Enclosing the natural occupation numbers of FCP

FCP is linear, in the order F–C–P along z. It has F–C = 1.28 Å and C–P = 1.55 Å. Ĥ is the Coulomb Hamiltonian of 16 electrons (14 more are frozen) in 11 orbitals: 6σ² 7σ² 8σ² 2π⁴ 9σ² 3π⁴ of Hartree–Fock (RHF) in cc-pVDZ, and the lowest 3 of the 4 virtual combinations closest to the STO-3G space. Its rounded integrals define a finite-basis problem, not the continuum one. Energies are in mEh, with totals counted from E(RHF) = −477.965 Eh. The Fock levels are 6σ −1717 (83% on F), 7σ −991 (47% on C), 8σ −847 (59% on F), 2π −760 (89% on F), 9σ −521 (84% on P), 3π −382 (53% on P), 4π 198 (49% on C) and 10σ 371 (48% on C). Percentages are uncertified weights of orbitals on atoms and, below, of vectors in excitations i → a of the RHF determinant (only the largest are listed).

ψ is the lowest of 2377 ¹A₁ states (in C₂v), and n₁ ≥ … ≥ n₁₁ are the eigenvalues of its spin-summed one-electron density matrix. Given sharp floors L under its energy and β under the next level, bound them from the energies E and occupations of trial states φ: Ritz vectors in the Hartree–Fock determinant's Krylov spaces. Bounds are rounded outwards. Widths are taken from the printed bounds; other table entries, intermediate steps and diagnostics use unrounded values.

As an exception, sums of occupations come from their rounded bounds. The margin (±) from Weyl's inequality is rounded up.

The second ¹A₁ level (95% 3π → 4π), rounded down, is β = 177. A verified Cholesky factorization of Ĥ − β plus a rank-one term proves that only ψ lies below it (this step needs the whole matrix, and is not timed below). A converged Temple bound gives L ≈ −105.6754. By Eckart, the angle between φ and ψ has sin²θ ≤ (E − L)/(β − L). Half of any orbital's occupation is a probability, sin²α, and no measurement separates two states by more than their angle, so α moves by at most θ. By min–max this holds for each n_k.

Krylov 4 lies 2.9949 above L, so θ ≤ arcsin √(2.9949/282.675) ≈ 0.1032. Its n₉ = 0.0631 has α = 0.1786, so ψ's lies between 2 sin²(0.1786 − θ) and 2 sin²(0.1786 + θ), in [0.011, 0.155]. Its n₈ = 1.9450 has α = 1.4041, so ψ's lies between 2 sin²(1.4041 − θ) and 2 sin²(1.4041 + θ), in [1.857, 1.992]. Weyl's inequality with the trace distance gives only n₉ = 0.0631 ± 0.206, which does not even prove it positive. The last column divides by the uncertified true n₉ = 0.0760.
φ | dimension | ms to find φ | E − L | θ ≤ | true θ (uncertified) | n₈ of φ | of ψ | n₉ of φ | of ψ | width/n₉
RHF | 1 | <0.1 | 106 | 0.658 | 0.30 | 2 | [1.252, 2] | 0 | [0, 0.748] | 9.8
Krylov 2 | 2 | 13 | 21.6 | 0.280 | 0.14 | 1.9751 | [1.708, 2] | 0.0316 | [0, 0.312] | 4.1
Krylov 4 | 4 | 28 | 2.99 | 0.104 | 0.060 | 1.9450 | [1.857, 1.992] | 0.0631 | [0.011, 0.155] | 1.9
Krylov 6 | 6 | 42 | 0.794 | 0.0531 | 0.034 | 1.9360 | [1.893, 1.968] | 0.0718 | [0.037, 0.117] | 1.1
Krylov 8 | 8 | 56 | 0.259 | 0.0303 | 0.020 | 1.9332 | [1.909, 1.954] | 0.0745 | [0.053, 0.100] | 0.62
Krylov 12 | 12 | 84 | 0.0143 | 0.00712 | 0.0038 | 1.9319 | [1.926, 1.937] | 0.0759 | [0.070, 0.082] | 0.16
Krylov 16 | 16 | 110 | 0.000551 | 0.00140 | 0.00078 | 1.9317 | [1.9306, 1.9328] | 0.0760 | [0.0749, 0.0771] | 0.029

With Krylov 16's θ ≤ 0.00140:
occupation | φ's natural orbital | in φ | α | in ψ
n₁ | 85% 6σ | 1.9999 | 1.5624 | [1.999809, 1.999903]
n₂, n₃ | 98% 2π | 1.9959 | 1.5255 | [1.99564, 1.99616]
n₄ | 50% 7σ | 1.9952 | 1.5220 | [1.99497, 1.99552]
n₅ | 60% 8σ | 1.9898 | 1.4993 | [1.98939, 1.99020]
n₆ | 70% 9σ | 1.9792 | 1.4687 | [1.9786, 1.9798]
n₇, n₈ | 98% 3π | 1.9317 | 1.3850 | [1.9306, 1.9328]
n₉, n₁₀ | 100% 4π | 0.0760 | 0.1962 | [0.0749, 0.0771]
n₁₁ | 100% 10σ | 0.0287 | 0.1201 | [0.0280, 0.0294]

The weak occupations, from n₉ on, add up to [0.1778, 0.1836], while 16 less the others gives [0.1766, 0.1848]. Between 0.02 and 1.98, a common rule for choosing active orbitals, lie n₆ to n₁₁, and provably no others. Lowering L by 0.1 would widen n₉ to [0.062, 0.092], by 1 to [0.037, 0.128] and by 10 to [0.0002, 0.2781].

Varying C–P, with new orbitals, Krylov 16 gives:
C–P | E − L | β − L | θ ≤ | n₈ of φ | of ψ | n₉ of φ | of ψ
1.30 Å | 8.93×10⁻⁵ | 377 | 0.000487 | 1.9579 (3π) | [1.95757, 1.95813] | 0.0497 (4π) | [0.04943, 0.05005]
1.55 Å | 0.000551 | 283 | 0.00140 | 1.9317 (3π) | [1.9306, 1.9328] | 0.0760 (4π) | [0.0749, 0.0771]
1.80 Å | 0.00533 | 211 | 0.00503 | 1.8963 (3π) | [1.8918, 1.9008] | 0.1113 (4π) | [0.1067, 0.1160]
2.10 Å | 0.0471 | 141 | 0.0183 | 1.8496 (3π) | [1.829, 1.869] | 0.1588 (4π) | [0.139, 0.180]
2.50 Å | 0.389 | 68 | 0.0759 | 1.7912 (3π) | [1.689, 1.875] | 0.2204 (4π) | [0.134, 0.325]

So n₉ rises at each step up to 2.10 Å.